18 spin-polarized electrons on Haldane's sphere at 2l = 40 with softened Coulomb repulsion in the n = 2 level

N = 18 spin-polarized electrons share the 41 orbitals of one Landau level on a sphere, a finite shell with l = 20. That is one flux quantum below the value 2l = (5/2) N − 4 of Jain's ν = 2/5 state. With n_m the number of pairs of angular momentum 2l − m (m odd), and Haldane's pseudopotentials V_m as coefficients,
H = 0.2332 n₁ + 0.2125 n₃ + 0.1954 n₅ + 0.1811 n₇ + 0.1694 n₉ + 0.1598 n₁₁ + 0.1519 n₁₃ + 0.1454 n₁₅ + 0.14 n₁₇ + 0.1355 n₁₉ + 0.1318 n₂₁ + 0.1286 n₂₃ + 0.126 n₂₅ + 0.1238 n₂₇ + 0.122 n₂₉ + 0.1205 n₃₁ + 0.1193 n₃₃ + 0.1185 n₃₅ + 0.1179 n₃₇ + 0.1176 n₃₉.
These are the rounded values for 1/√(r² + 9) (in units of e²/εℓ) in the n = 2 Landau level, with r the chord in magnetic lengths ℓ and radius √18. There is no neutralizing background. Bound the ground-state energy E.

Bounds are rounded outwards (lower ones down, upper ones up), and the certificate's constant down. Gaps come from the printed numbers.

The 20 numbers n_m ≥ 0 sum to 153. Spread evenly over the pair states they give 25.170, the mean energy of all 2.0×10¹¹ states. The occupations 00001111111110000000000000001111111110000 of the L_z orbitals give E ≤ 24.800. An unrestricted determinant (0.6 s) gives E ≤ 24.780. Gaps to the best upper bound are given as shares of the 0.390 gained below that mean.

Minimizing ⟨H⟩ over mean n_m, under conditions that every state obeys, bounds E from below. The rank-k density multipole has the square G_k = 18 + 2 Σ R_k(m) n_m ≥ 0, where the 6j symbol in R_k(m) = 41(−1)^m{20 20 40−m; 20 20 k} makes it a polynomial in x = (40 − m)(41 − m)/840 − 1: R₁ = x, R₂ = (840 x² + x − 280)/559.
With G₁ alone, the minimum 23.607 has n₁₁ = 882/19 and n₁₃ ≈ 106.58, where R₁ ≈ 0.036, −0.100 and G₁ = 0. Dually, with rounded multipliers, every V_m ≥ 0.1577 + 0.0582 R₁, and Σ R_k n_m ≥ −9, so E ≥ 153·0.1577 − 9·0.0582 ≥ 23.604.
With G₁ and G₂ alone, the minimum 24.544 has n₇ ≈ 48.71, n₉ ≈ 66.76 and n₃₉ ≈ 37.52, where R₂ ≈ −0.331, −0.451, 0.993 and G₁ = G₂ = 0. Dually, again with rounded multipliers, every V_m ≥ 0.1650 + 0.0633 R₁ + 0.0158 R₂, so E ≥ 153·0.1650 − 9·0.0791 ≥ 24.533.
With G₁, …, G₃ alone, the minimum 24.722 has n₁ ≈ 24.79, n₁₁ ≈ 57.17, n₁₃ ≈ 40.81 and n₃₃ ≈ 30.22, where R₃ ≈ 0.298, −0.057, 0.145, −0.632 and G₁ = G₂ = G₃ = 0.
With G₁, …, G₆ alone, the minimum 24.724 has n₁ ≈ 21.09, n₉ ≈ 60.42, n₁₃ ≈ 17.10, n₁₉ ≈ 29.91 and n₃₃ ≈ 24.47, where R₆ ≈ −0.393, −0.101, −0.261, 0.331, −0.0005 and G₁ = G₂ = G₃ = G₆ = 0.
Each row gives the bound, and the multipole that its minimum violates most, both from unrounded n_m.
conditions | E ≥ | gap | worst multipole | time
G_k, k ≤ 1 | 23.607 | 301% | G₂ = −132 | <1 ms
G_k, k ≤ 2 | 24.544 | 61% | G₃ = −131 | 1 ms
G_k, k ≤ 3 | 24.722 | 15% | G₁₀ = −60 | 2 ms
G_k, k ≤ 4 | 24.722 | 15% | G₁₀ = −60 | 2 ms
G_k, k ≤ 5 | 24.722 | 15% | G₁₀ = −60 | 2 ms
G_k, k ≤ 6 | 24.724 | 14% | G₁₇ = −40 | 3 ms
G_k, k ≤ 8 | 24.725 | 14% | G₂₂ = −21 | 4 ms
G_k, k ≤ 10 | 24.725 | 14% | G₂₂ = −17 | 5 ms
G_k, k ≤ 12 | 24.725 | 14% | G₂₂ = −17 | 7 ms
G_k, k ≤ 16 | 24.726 | 14% | G₂₂ = −24 | 10 ms
G_k, k ≤ 20 | 24.726 | 14% | G₂₂ = −24 | 40 ms
G_k, k ≤ 28 | 24.726 | 14% | G₃₁ = −12 | 0.1 s
G_k, k ≤ 40 | 24.726 | 14% | all ≥ 0 | 0.1 s
Onsager's choice, subtracting the potential's own multipole expansion, gives 24.717 (gap 16%).

A rounded certificate for the full linear program subtracts
0.03211 G₁ + 0.00895 G₂ + 0.00143 G₃ + 0.00003 G₅ + 0.00007 G₆ + 0.00006 G₇ + 0.00004 G₈ + 0.00004 G₂₈ + 0.00003 G₃₁ + 0.00001 G₃₆
from H, leaving the constant −0.769860 and pair energies ≥ 0.166633. So E ≥ 153·0.166633 − 0.769860 ≥ 24.724. The best trial state's excess of 0.056 over that sits, by unrounded values, in G₁ (48%), G₂ (35%) and G₃ (9%), with the other 8% in smaller terms. The unrounded certificate, which isn't printed, proves the stronger 24.726.

For cubic O, O†O + OO† has no three-body part, so it constrains the n_m too. Its positivity for O = a†a†a† (T1: 55 blocks up to 7×7, 0.2 s) gives 24.727 (gap 14%). Adding O = a†a†a (T2: 59 blocks up to 20×20, 0.6 s) gives 24.733 (gap 12%). In all, 24.733 ≤ E ≤ 24.780, with the lower bound from the run with T2, whose own certificate isn't printed.

The mean n_m for m ≤ 19 at each optimum, and the structure factor from all the unrounded n_m (uncertified):
m | x | spread evenly | linear program | + T1, T2 | best trial
1 | 0.86 | 14.74 | 18.82 | 6.66 | 14.15
3 | 0.67 | 13.99 | 2.46 | 16.49 | 8.86
5 | 0.50 | 13.25 | 0 | 14.03 | 9.39
7 | 0.34 | 12.50 | 25.21 | 14.08 | 12.78
9 | 0.18 | 11.75 | 9.08 | 13.10 | 14.96
11 | 0.04 | 11.01 | 14.55 | 11.69 | 15.46
13 | −0.10 | 10.26 | 29.98 | 10.37 | 14.24
15 | −0.23 | 9.52 | 5.54 | 9.32 | 11.49
17 | −0.34 | 8.77 | 12.81 | 8.56 | 8.97
19 | −0.45 | 8.02 | 2.29 | 7.99 | 6.65
G_k/18 for k = 1, …, 12, linear program: 0, 0, 0, 3.74, 0, 0, 0, 0, 0, 0.10, 1.94, 0.39.
+ T1, T2: 0.00, 0.004, 0.04, 0.48, 0.86, 0.89, 0.99, 1.03, 1.01, 0.89, 0.76, 0.64.
Best trial: 0.05, 0.12, 0.19, 2.12, 0.30, 0.36, 0.40, 0.56, 0.52, 0.62, 0.61, 0.66.

Adding ⟨H⟩ ≤ 24.78 and extremizing each quantity proves that every ground state has 2.90 ≤ ⟨n₁⟩ ≤ 17.92, 3.52 ≤ ⟨n₃⟩ ≤ 26.67, 1.01 ≤ ⟨G₄⟩ ≤ 47.32 and G₁ ≤ 1.44. As L(L + 1) = 420 G₁, its angular momentum is L ≤ 24, out of a possible 207.